An electron and a repulsive charge in a spherical cavity with a harmonic potential: Temple and Lehmann bounds

In effective atomic units, H = −½∇² + 1/r + 0.00125r² acts in the 3D continuum region r < 6, with ψ = 0 at r = 6. Enclose E, the lowest level with ℓ = 3. Levels are counted within that sector.

Bounds, including intermediate ones, are rounded outwards (lower ones down, upper ones up). Gaps and percentages come from the printed numbers.

If E < ρ ≤ E₂, the second level, then (H − E)(H − ρ) ≥ 0. That gives Temple's E ≥ ⟨H⟩ − variance/(ρ − ⟨H⟩) whenever ⟨H⟩ < ρ. Since 1/r + 0.00125r² ≥ 127/600, and the second level without it is at least 1.507, E₂ ≥ 1.718. Rounding down, take ρ = 1.71.

Put r = 6x and write the radial function as r³ f(x). On 0 < x < 1,
  Hf = [−25x f″ − 200f′ + (300 + 81x³)f]/(1800x).
The measure is x⁸ dx, and f needs f(1) = 0. The first three basis functions are
  f₁ = 1 − x,  Hf₁ = (5/18)/x − 1/6 + (9/200)x² − (9/200)x³
  f₂ = x − x²,  Hf₂ = −(1/9)/x + 5/12 − (1/6)x + (9/200)x³ − (9/200)x⁴
  f₃ = x² − x³,  Hf₃ = −1/4 + (7/12)x − (1/6)x² + (9/200)x⁴ − (9/200)x⁵
i, j | ⟨fᵢ, fⱼ⟩ | ⟨fᵢ, Hfⱼ⟩ | ⟨Hfᵢ, Hfⱼ⟩
1, 1 | 1/495 | 4769/2316600 | 6139901/2316600000
1, 2 | 1/660 | 104593/64864800 | ≈0.00238727119
2, 2 | 1/858 | 107323/81081000 | ≈0.00231450989
1, 3 | 1/858 | 1459/1126125 | ≈0.00220833520
2, 3 | 1/1092 | 53087/48048000 | ≈0.00225636051
3, 3 | 1/1365 | 1166027/1225224000 | ≈0.00228549744

Alone, f₁ has ⟨H⟩ = 4769/4680 ≈ 1.019 and variance 0.2735. Subtracting 0.2735/0.691 ≈ 0.396 gives E ≥ 0.623.
The 2×2 secular equation ε² − 3.17809ε + 2.12039 ≈ 0 has roots 0.95291 and 2.2252 (rounded up), so E ≤ 0.95291. Lehmann's vector, which maximizes the Temple bound, is near
  f = 5f₁ − 4f₂ = 5 − 9x + 4x²,
  Hf = (11/6)/x − 5/2 + (2/3)x + (9/40)x² − (81/200)x³ + (9/50)x⁴,
with ⟨H⟩ = 73377/77000 ≈ 0.95295 and variance 0.004624. Subtracting 0.004624/0.7571 ≈ 0.00611 gives E ≥ 0.94684.
The 3×3 secular equation ε³ − 6.960358ε² + 13.40175ε − 7.309799 ≈ 0 has roots 0.95087, 1.8468 and 4.1628 (rounded up), so E ≤ 0.95087. Lehmann's vector is near
  f = 7f₁ − f₂ − 4f₃ = 7 − 8x − 3x² + 4x³,
  Hf = (37/18)/x − 7/12 − (13/6)x + (589/600)x² − (9/25)x³ − (27/200)x⁴ + (9/50)x⁵,
with ⟨H⟩ ≈ 0.95145 and variance 0.002798. Subtracting 0.002798/0.7586 ≈ 0.00369 gives E ≥ 0.94776.

More polynomials close the gap, which is given relative to Δ = E₂ − E ≈ 0.882:
functions | Ritz upper | Temple with Ritz's vector | Lehmann lower | gap/Δ | seconds
1 | 1.02 | 0.62 | 0.62 | 0.45 | 0.002
2 | 0.9530 | 0.9461 | 0.9472 | 0.0066 | 0.002
3 | 0.9509 | 0.9419 | 0.9477 | 0.0036 | 0.003
4 | 0.950245 | 0.950160 | 0.950192 | 6.0e-5 | 0.004
6 | 0.95023439 | 0.95023401 | 0.95023415 | 2.7e-7 | 0.009
8 | 0.95023436057 | 0.95023435985 | 0.95023436018 | 4.4e-10 | 0.01

The lower bound that each floor gives, with three functions (the last is min Hψ/ψ for a polynomial with one node):
floor | ρ | Lehmann
potential's minimum | 1.718 | 0.94779
local energy | 1.831 | 0.94827
At ρ = 1.71, raising the lower bound from 0.9477 to 0.95023436018 closes 79% of the 3-function gap.

Local-energy bounds on the lowest level at four values of ℓ:
ℓ | lower | upper
0 | 0.49625 | 0.49626
1 | 0.59171 | 0.59172
2 | 0.74802 | 0.74803
3 | 0.95023 | 0.95024
So E lies above the lowest levels of ℓ = 0, 1 and 2.